A moment bootstrap for the Hubbard model on the face-centred cubic lattice at n = 1

Spin-½ electrons move on an infinite three-dimensional lattice. The bond vectors, in the lattice basis, are (1,0,0), (0,1,0), (0,0,1), (1,0,−1), (1,−1,0), (0,1,−1). Each site has twelve bonds.

  H = −Σ_bonds t T_ij + Σ_sites U d_i,

with T_ij = Σ_σ (c†_iσ c_jσ + h.c.), n_i = n_i↑ + n_i↓ and d_i = n_i↑ n_i↓. Here t = 1 and U = 6. There is n = 1 electron per site, and e is the ground-state energy per site. Which families of operators raise the lower bound on e most?

Bounds on e are rounded outwards (lower ones down, upper ones up). Gaps and percentages come from the rounded bounds.

For any operators O_a, the matrix ⟨O_a† O_b⟩ is positive semidefinite. The expectation values (moments) of a ground state averaged over the symmetries of H obey this. So the least energy of all symmetric moments that do, and that have the given density, is a lower bound, which a sum of squares certifies. Sites are named by position, so 100 is the site at (1,0,0). The equation of motion
  [c↑(111), H] = −[c↑(011) + c↑(012) + c↑(021) + c↑(101) + c↑(102) + c↑(110) + c↑(112) + c↑(120) + c↑(121) + c↑(201) + c↑(210) + c↑(211)] + 6 n↓(111) c↑(111)
suggests which O to try.

Positive density matrices on single bonds, kept throughout, give e ≥ −10.5934. At that optimum the amplitudes g = ⟨c†_i↑ c_j↑⟩ around a site have Σg² = 12 × 0.49614² ≈ 2.954, above Pauli's limit ⟨n↑⟩(1 − ⟨n↑⟩) = 0.500 × 0.500 ≈ 0.250. Operators are taken from windows: those of radius 0 and 1, counted in bonds, around the sites 001 010 011 100 101 110 hold 6 and 38 sites. Taking as O every c_i and c†_i in the largest window gives −2.8715. That optimum has Σg² = 12 × 0.1215² ≈ 0.177. The site is empty, spin up, spin down or doubly occupied with probabilities 0.0075, 0.4925, 0.4925 and 0.0075, for which Cauchy–Schwarz allows 0.4925(√0.0075 + √0.0075)² ≈ 0.015, so no state has these moments. Adding b_iσ = (2n_i,−σ − 1)c_iσ gives −1.8848.

Upper bounds come from trial states. Uncorrelated sites, filled at random so as to minimize just the on-site terms, have energy 0. A Hartree–Fock state in a tripled cell (local spins up to 0.16, hardly any net spin) gives e ≤ −1.1236. Separate rods holding 13/24 of the bonds, in matrix-product states of bond dimension 50, give e ≤ −0.7306. A gap is the distance from a lower bound to −1.1236, relative to the energy 1.1236 gained over the uncorrelated sites.

Each round now tries every remaining family and keeps the best. One-site operators fill the window of radius 1, and the others that of radius 0, which has 12 bonds. Here a pair i, j is a bond; a triple i, j, k is any three connected sites; l is two bonds from i; ñ_i = n_i − 1; S is the spin. Adjoints and all spin components are included. The 4-site ρ is the density matrix of the sites 000 001 010 100. A ground state also has ⟨[H, O]⟩ = 0, which is tried for number-conserving O of low degree whose equation needs no new moments. Each entry is the rise of the rounded lower bound, in percent of the distance 0.7612 from −1.8848 to the upper bound, and 0 stands for anything under 0.05.
family | new moments at first | round 1 | round 2 | round 3 | round 4
{n_i, n_i², S_i, c†_i c_j} | 80 | 0 | 0 | 0 | 0
{c_i c_i, c_i c_j} | 28 | 0 | 0 | 0 | 0
ñ_i c_j | 47 | 0.2 | 0.2 | 0.2 | 0.2
S_i c_j | 49 | 4.0 | kept | kept | kept
c†_i c_j c_j | 48 | 0 | 0 | 0.1 | 0.1
S_i S_j | 7 | 0 | 0 | 0 | 0
{c†_i b_j, b†_i b_j} | 54 | 0 | 0 | 0 | 0
S_i b_j | 49 | 2.1 | 2.2 | kept | kept
c†_i c_j c_k | 266 | 0 | 0.4 | 0.4 | 0.3
S_i c_l | 20 | 0 | 0.4 | 0.9 | kept
S_i S_l | 4 | 0 | 0 | 0 | 0
4-site ρ | 69 | 0 | 0 | 0 | 0
⟨[H, O]⟩ = 0 | 0 | no equations | no equations | no equations | no equations
Once S_i b_j is in, the gain from S_i c_l grows from 0.4% to 0.9%.

In the ladder each row adds to those above it. The last columns are some uncertified means at one optimum. Sums and limits use their unrounded values.
added | moments | largest matrix | seconds for this solve alone | lower bound | gap | d_i | T_ij | S_i·S_j | Σg² | its Cauchy–Schwarz limit
bonds only | 10 | 4 | <0.1 | −10.5934 | 843% | 0.219 | 1.985 | −0.422 | 2.954 | 0.246
c_i | 20 | 38 | <0.1 | −2.8715 | 156% | 0.008 | 0.486 | −0.739 | 0.177 | 0.015
b_i | 40 | 76 | 0.1 | −1.8848 | 68% | 0.117 | 0.431 | −0.281 | 0.139 | 0.179
S_i c_j | 89 | 100 | 0.3 | −1.8546 | 65% | 0.128 | 0.437 | −0.044 | 0.143 | 0.190
S_i b_j | 142 | 124 | 0.8 | −1.8382 | 64% | 0.133 | 0.439 | −0.047 | 0.145 | 0.195
S_i c_l | 157 | 130 | 1 | −1.8312 | 63% | 0.134 | 0.439 | −0.048 | 0.145 | 0.196
c†_i c_j c_k | 450 | 250 | 12 | −1.8292 | 63% | 0.135 | 0.440 | −0.045 | 0.145 | 0.197
all the others at once | 759 | 298 | 29 | −1.8256 | 62% | 0.136 | 0.440 | −0.042 | 0.145 | 0.198
A spin with twelve neighbours has Σ_j S_i·S_j ≥ −3.5. In the row 'b_i', a site holds a spin with probability 0.766, which allows −2.681, yet the sum is −3.371. The later rows respect this to 0.01.

From the bound −1.8292 after round 4, leaving out c_i costs 2.1989; b_i costs 0.7688; S_i c_j costs 0.0354; S_i b_j costs 0.0200; S_i c_l costs 0.0061; c†_i c_j c_k costs 0.0020.

The gap 0.7020 of the best bound splits among the terms of H by the difference of their uncertified means:
term | coefficient per site | mean in the bound | in the best trial state | part of the gap
d_i | 6 | 0.1361 | 0.2255 | 0.536
T_ij | −6 | 0.4404 | 0.4128 | 0.166

Result: −1.8256 ≤ e ≤ −1.1236, a gap of 62%.